Certifying the spin gap of the cation of 1,8-naphthyridine in the Hubbard model

The neutral parent is C₈H₆N₂, with the SMILES c1cnc2ncccc2c1. Its 10 heavy atoms, numbered in that order, have one π orbital each, and the 11 bonds are 1–2–…–10, 1–10 and 4–9. The Hamiltonian is H = −t Σ hᵢⱼ + Σ εᵢnᵢ + U Σ nᵢ↑nᵢ↓, where hᵢⱼ = Σσ (c†ᵢσ cⱼσ + h.c.) hops along a bond. Here t = 1 and U = 2, so energies are in units of t. The site energy εᵢ is −0.5 on nitrogens 3 and 5, and 0 elsewhere.

For nine π electrons in this finite lattice model, E(S) is the lowest energy with total spin S. Which spin lies lowest, and by how much?

Bounds are rounded outwards (lower ones down, upper ones up). Gaps and percentages come from the rounded numbers.

The Hückel levels are −2.416, −1.712, −1.459, −1, −0.812, 0.460, 1, 1.145, 1.565 and 2.230, so nine free electrons leave an open shell, with one in the orbital at −0.812. Atom by atom, the frontier orbital is (0.33, −0.14, −0.45, 0, 0.45, 0.14, −0.33, −0.41, 0, 0.41) at −0.812. The table has the first four of the five possible spins.

S | multiplets | free electrons | E(S) ≤ (Lanczos vector)
1/2 | 27,720 | −13.99 | −10.575
3/2 | 19,800 | −12.53 | −9.414
5/2 | 4,950 | −10.07 | −7.671
7/2 | 440 | −7.21 | −5.794

The trial states suggest Δ = E(3/2) − E(1/2) ≈ 1.161, but a positive lower bound on Δ needs a lower bound on E(3/2) above −10.575. We minimize ⟨H⟩ over moments for which ⟨A†B⟩ is a positive semidefinite matrix, and verify the dual solution in interval arithmetic. The sector enters as ⟨A†Z⟩ = 0 for Z = Σnᵢ − 9 and the total Sᶻ − S and S⁺, which annihilate a multiplet's top state. Moments are averaged over the symmetry (1↔7, 2↔6, 3↔5, 8↔10). Rung 0 draws A and B from 1, cᵢσ, nᵢ, nᵢ↑nᵢ↓, cᵢ↑cᵢ↓ and the spins Sᵢ, and each later rung adds a family, all together with adjoints, spin-rotated images and i ↔ j.

rung | added | moments | seconds | E(1/2) ≥ | E(3/2) ≥ | Δ ≥ | Δ ≤
0 | – | 331 and 331 | 0.5 | −13.985 | −12.448 | −1.873 | 4.571
1 | nᵢ↓cᵢ↑ on the 10 atoms | 473 and 473 | 0.7 | −11.127 | −10.084 | 0.491 | 1.713
2 | Sᶻᵢcⱼ↑ + S⁻ᵢcⱼ↓ on the 11 bonds | 1063 and 1063 | 3.7 | −10.843 | −9.754 | 0.821 | 1.429
3 | Sᶻᵢcₖ↑ + S⁻ᵢcₖ↓ on the 14 pairs i, k two bonds apart | 2431 and 2431 | 27 | −10.780 | −9.712 | 0.863 | 1.366
4 | c†ⱼ↓cᵢ↑cᵢ↓ on the 11 bonds | 3763 and 3763 | 64 | −10.759 | −9.678 | 0.897 | 1.345
5 | c†ᵢσ cⱼσ′ and cᵢσ cⱼσ′ on the 11 bonds | 4443 and 4443 | 91 | −10.732 | −9.638 | 0.937 | 1.318

Rung 1 is the first to prove Δ > 0, and the last bracket is 33% as wide as the expected gap. For the other spins, rung 1 without the condition on S⁺ gives E(S) ≥ −8.373 for all S ≥ 5/2. So the ground state is a doublet, and these bounds put every other spin at least 0.937 higher. The differences of each rung's two lower bounds, 1.043, 1.089, 1.068, 1.081 and 1.094 from rung 1 on, are only estimates. At rung 2, a rotation-invariant mixture with only ⟨S²⟩ ≥ 15/4 has 539 moments and gives E(3/2) ≥ −10.895, a loss of 1.141. Keeping Sᶻ = 3/2 but dropping the condition on S⁺ gives −9.754, with no loss at these digits.

Some uncertified moments at rung 5, beside the symmetry-averaged trial states', are:

moment | S = 1/2, optimum | S = 1/2, trial | S = 3/2, optimum | S = 3/2, trial
⟨Sᶻ₁⟩ | 0.048 | 0.045 | 0.150 | 0.152
⟨Sᶻ₂⟩ | 0.015 | −0.004 | 0.145 | 0.159
⟨Sᶻ₃⟩ | 0.101 | 0.126 | 0.190 | 0.189
⟨Sᶻ₄⟩ | −0.003 | −0.025 | 0.074 | 0.059
⟨Sᶻ₈⟩ | 0.084 | 0.102 | 0.185 | 0.184
⟨Sᶻ₉⟩ | 0.006 | −0.014 | 0.086 | 0.072
⟨h₁₂⟩ | 1.207 | 1.268 | 1.070 | 1.085
⟨h₁,₁₀⟩ | 1.151 | 1.129 | 0.963 | 0.961
⟨h₂₃⟩ | 1.192 | 1.185 | 0.963 | 0.924
⟨h₃₄⟩ | 1.058 | 1.059 | 1.008 | 1.068
⟨h₄₉⟩ | 0.942 | 0.990 | 0.785 | 0.712
⟨h₈₉⟩ | 1.064 | 1.072 | 0.992 | 1.045
electrons per orbital at −1.712 | 1.947 | 1.942 | 1.909 | 1.923
electrons per orbital at −1.459 | 1.919 | 1.943 | 1.762 | 1.911
electrons per orbital at −1.000 | 1.796 | 1.936 | 1.175 | 1.005
electrons per orbital at −0.812 | 1.103 | 1.000 | 1.050 | 1.045
electrons per orbital at 0.460 | 0.087 | 0.052 | 0.812 | 0.956

For other values of U the first rungs give these lower bounds on Δ.

U | E(1/2) ≤ | E(3/2) ≤ | difference | rung 1 | rung 2 | rung 3
1 | −12.130 | −10.824 | 1.306 | 1.079 | 1.185 | 1.207
4 | −8.313 | −7.443 | 0.870 | −0.495 | 0.176 | 0.245
8 | −6.111 | −5.654 | 0.457 | −1.335 | −0.407 | −0.300
16 | −4.700 | −4.473 | 0.227 | −1.646 | −0.655 | −0.504